The best order of 6 unequal line charges in a linear harmonic trap

6 classical particles move on the x axis: 4 of kind A (charge q = 4, trap energy 2x²) and 2 of kind B (charge q = 9, trap energy 4.5x²). A pair at distance r adds −qq′ ln r. Find the order in the ground state, and enclose its energy E₀.

Bounds, including the cost of other orders, are rounded outwards (lower ones down, upper ones up), and the closest rival's energy down and its slack up. Percentages come from the printed bounds.

Clusters first. Write each trap energy as kx²/2. The k total 34, so Lagrange's identity bounds the trap energy below by Σ_pairs kk′r²/68, and each pair can be minimized alone.
pair | number | energy | best r | minimum
AA | 6 | (4/17)r² − 16 ln r | 5.831 | −20.2109
AB | 8 | (9/17)r² − 36 ln r | 5.831 | −45.4745
BB | 1 | (81/68)r² − 81 ln r | 5.831 | −102.3176
So E₀ ≥ −587.38. The sum of a triple's three such pair energies has the minimum (certified as below) AAA −55.087 (×4), ABA −103.096 (×12), ABB −178.374 (×4). Each pair lies in 4 triples, and dividing the total by 4 gives E₀ ≥ −542.75. The 15 clusters of 4, divided by 6, give −511.60. The 6 clusters of 5, divided by 4, give −488.95.

In a fixed order each pair energy is convex in x′ − x, so it lies above its tangent at trial positions, a constant force qq′/r. The particles then decouple. With G the net force on one from the others, minimizing kx²/2 − Gx gives E ≥ E_trial − Σ (kx − G)²/(2k) for that whole order. Take AABBAA at −6, −4.1, −1.6, 1.6, 4.1, 6. For each later particle, a row gives the distance, the pair energy and the force on that particle.
A₁ | 1.9, −10.27, 8.421 | 4.4, −53.338, 8.182 | 7.6, −73.013, 4.737 | 10.1, −37.001, 1.584 | 12, −39.759, 1.333
A₂ | 2.5, −32.986, 14.4 | 5.7, −62.657, 6.316 | 8.2, −33.666, 1.951 | 10.1, −37.001, 1.584
B₃ | 3.2, −94.215, 25.313 | 5.7, −62.657, 6.316 | 7.6, −73.013, 4.737
B₄ | 2.5, −32.986, 14.4 | 4.4, −53.338, 8.182
A₅ | 1.9, −10.27, 8.421
particle | G | kx | slack
A₁ | −24.257 | −24 | 0.00826
A₂ | −15.83 | −16.4 | 0.0406
B₃ | −13.784 | −14.4 | 0.0211
B₄ | 13.784 | 14.4 | 0.0211
A₅ | 15.83 | 16.4 | 0.0406
A₆ | 24.257 | 24 | 0.00826
The rows' pair energies sum to −213.381 − 166.31 − 229.885 − 86.324 − 10.27, and the trap adds 234.280. The minimum for AABBAA is therefore in [−472.03, −471.88].

trial for AABBAA | lower | upper | gap/(Σ_pairs qq′)
equal spacing 2.4 from −6, matched to the equilibrium | −492 | −464 | 6.0%
equilibrium rounded to 0.1 | −472.03 | −471.88 | 0.032%
equilibrium rounded to 0.01 | −471.9304 | −471.9275 | 0.00062%
equilibrium rounded to 0.001 | −471.928334 | −471.928313 | 4.5×10⁻⁶%
Here Σ_pairs qq′ = 465. Measured from the final upper bound, the cluster bounds leave 25%, 15%, 8.5% and 3.7%.

The closest rival, AAABBA, taken at −6.05, −4.14, −2.45, −0.11, 3.1, 5.91, has the unbalanced forces 0.046, −0.028, −0.073, 0.155, −0.084, −0.005, so it can't go below its energy less its slack, −471.068 − 0.003 = −471.071. Certifying all 9 orders (up to reflection) at their equilibria, in interval arithmetic, took 0.02 s.
rank | order | spacings | E, at least
1 | AABBAA | 1.95, 2.48, 3.15, 2.48, 1.95 | −471.928320
2 | AAABBA | 1.91, 1.69, 2.35, 3.20, 2.81 | −471.069
3 | AABABA | 1.94, 2.47, 2.34, 2.39, 2.79 | −471.035
4 | ABAABA | 2.78, 2.35, 1.59, 2.35, 2.78 | −469.87
5 | AAABAB | 1.90, 1.68, 2.33, 2.37, 2.54 | −468.64
6 | AABAAB | 1.94, 2.46, 2.30, 1.61, 2.50 | −468.33
7 | AAAABB | 1.89, 1.65, 1.58, 2.30, 3.38 | −467.98
8 | ABAAAB | 2.78, 2.34, 1.56, 1.58, 2.49 | −467.09
9 | BAAAAB | 2.48, 1.57, 1.52, 1.57, 2.48 | −464.27
The first equilibrium's energy is at most −471.928319. So −471.928320 ≤ E₀ ≤ −471.928319, and the ground state is AABBAA. Any inequivalent order costs at least 0.85 more, about 0.18% of Σ_pairs qq′.